A local average in the three-level solid-on-solid model on the hexagonal diamond lattice

The infinite hexagonal diamond lattice has sites A, B, C and D in each cell (x,y,z). The bonds are A–B, A–B(−1,0,0), A–B(0,−1,0), A–D(0,0,−1), B–C, C–D, C–D(1,0,0), C–D(0,1,0) and their translates, where a bare letter means cell 0. Each site has a height h = 0 to 2, with steps gᵢⱼ = |hᵢ − hⱼ|, and eᵢ is 1 at either wall (h = 0 or 2) and 0 between them. The Boltzmann weight has a factor (3/4)^gᵢⱼ for each bond and 3^eᵢ for each site. Bound ⟨eᵢ⟩ on site C, averaged over the lattice's symmetries, in any periodic Gibbs state.

Bounds are rounded outwards (lower ones down, upper ones up), and the gaps between them come from the printed numbers.

Averaging over lattice symmetries and reflecting the heights keeps a state Gibbs. In a Gibbs state any finite set of free sites has Boltzmann probabilities given its boundary (the Dobrushin–Lanford–Ruelle equations), but the boundary's distribution is unknown. So any quantity's average lies between its least and greatest conditional mean, and terms that average to zero by symmetry may be added to it first. The tables give these conditional means, with one boundary state for each distinct row of means, and in each ⟨X⟩ is the wanted average.

Let site 0 = A be free, with the boundary 1 = B, 2 = B(−1,0,0), 3 = B(0,−1,0), 4 = D(0,0,−1). Take X = e₀ and Y = (e₁ + e₂ + e₃ + e₄)/4. By symmetry ⟨X⟩ = ⟨Y⟩.
boundary | odds 0:1:2 | X | Y | X + (11/43)(X − Y) | X + (1/4)(X − Y)
0000 | 65536:6912:6561 | 0.9125 | 1 | 0.890 | 0.8906
0001 | 4096:768:729 | 0.8627 | 3/4 | 0.892 | 0.8909
0002 | 256:48:81 | 337/385 | 1 | 0.843 | 0.844
0011 | 768:256:243 | 0.7979 | 1/2 | 0.874 | 0.872
0012 | 48:16:27 | 75/91 | 3/4 | 0.843 | 0.843
0022 | 3:1:3 | 6/7 | 1 | 247/301 | 0.821
0111 | 432:256:243 | 675/931 | 1/4 | 0.847 | 0.844
0112 | 27:16:27 | 27/35 | 1/2 | 0.841 | 0.839
1111 | 243:256:243 | 243/371 | 0 | 0.823 | 0.819
X + (11/43)(X − Y) is least at 0022, so ⟨X⟩ ≥ 247/301. X + (1/4)(X − Y) is greatest at 0001, so ⟨X⟩ ≤ 0.8909.

Let sites 0 = D(0,0,−1) and 1 = A be free, with the boundary 2 = C(0,0,−1), 3 = C(−1,0,−1), 4 = C(0,−1,−1), 5 = B, 6 = B(−1,0,0), 7 = B(0,−1,0). Take X = (e₀ + e₁)/2 and Y = (e₂ + e₃ + e₄ + e₅ + e₆ + e₇)/6. By symmetry ⟨X⟩ = ⟨Y⟩.
boundary | X | Y | X + (2/11)(X − Y) | X + (1/5)(X − Y)
000000 | 0.904 | 1 | 0.887 | 0.8848
000001 | 0.8757 | 5/6 | 0.883 | 0.884
000002 | 0.8823 | 1 | 0.861 | 0.859
000011 | 0.840 | 2/3 | 0.872 | 0.875
000012 | 0.855 | 5/6 | 0.859 | 0.859
000022 | 0.872 | 1 | 0.849 | 0.846
000111 | 0.8023 | 1/2 | 0.857 | 0.863
000112 | 0.828 | 2/3 | 0.857 | 0.860
000122 | 0.855 | 5/6 | 0.859 | 0.859
000222 | 0.88044 | 1 | 0.859 | 0.857
001001 | 0.846 | 2/3 | 0.879 | 0.882
001002 | 0.854 | 5/6 | 0.858 | 0.858
001011 | 0.8104 | 1/2 | 0.867 | 0.872
001012 | 0.826 | 2/3 | 0.855 | 0.858
001022 | 0.845 | 5/6 | 0.847 | 0.847
001111 | 0.773 | 1/3 | 0.853 | 0.861
001112 | 0.79995 | 1/2 | 0.854 | 0.860
001122 | 0.8289 | 2/3 | 0.858 | 0.861
002002 | 82/95 | 1 | 0.838 | 0.836
002011 | 141/172 | 2/3 | 0.848 | 0.850
002012 | 0.838 | 5/6 | 0.839 | 0.839
002022 | 0.8586 | 1 | 0.833 | 0.830
002111 | 0.785 | 1/2 | 0.837 | 0.842
002112 | 0.8144 | 2/3 | 0.841 | 0.844
011011 | 0.775 | 1/3 | 0.855 | 0.863
011012 | 0.7932 | 1/2 | 0.847 | 0.852
011111 | 0.7383 | 1/6 | 0.842 | 0.853
011112 | 0.769 | 1/3 | 0.848 | 0.856
012012 | 351/431 | 2/3 | 0.841 | 0.844
012111 | 0.7603 | 1/3 | 0.838 | 0.846
111111 | 0.704317 | 0 | 0.83237 | 0.845
X + (2/11)(X − Y) is least at 111111, so ⟨X⟩ ≥ 0.8323. X + (1/5)(X − Y) is greatest at 000000, so ⟨X⟩ ≤ 0.8848.

Using every such identity gives a linear program for the boundary states' probabilities. Each row below adds one set of free sites, which replaces any that it contains. Gaps are relative to |⟨eᵢ⟩ − 2/3|, the distance from random states, which is 0.188 at the last row's midpoint.
region added | unknowns | ⟨eᵢ⟩ ≥ | ⟨eᵢ⟩ ≤ | gap | time
each single site | 16 | 0.820 | 0.891 | 38% | 0.01 s
D(0,0,−1), A | 52 | 0.832 | 0.885 | 28% | 0.01 s
B(−1,0,0), A | 168 | 0.840 | 0.869 | 15% | 0.03 s

In row 3, the range is [0.704, 0.904] from one region and its own symmetries alone, [0.832, 0.885] with identities between single sites and [0.840, 0.869] with those between pairs. The largest shifts, in total variation, that each neighbour alone can cause in a site's distribution sum to as much as 4×13/55 ≈ 0.945, so Dobrushin's criterion proves the Gibbs state unique. With the weight (3/4)^(gᵢⱼ) changed to w^(gᵢⱼ), row 3 gives [0.667, 0.990] at w = 2/5, [0.820, 0.932] at w = 3/5, [0.846, 0.854] at w = 5/6 and [0.851, 0.853] at w = 10/11.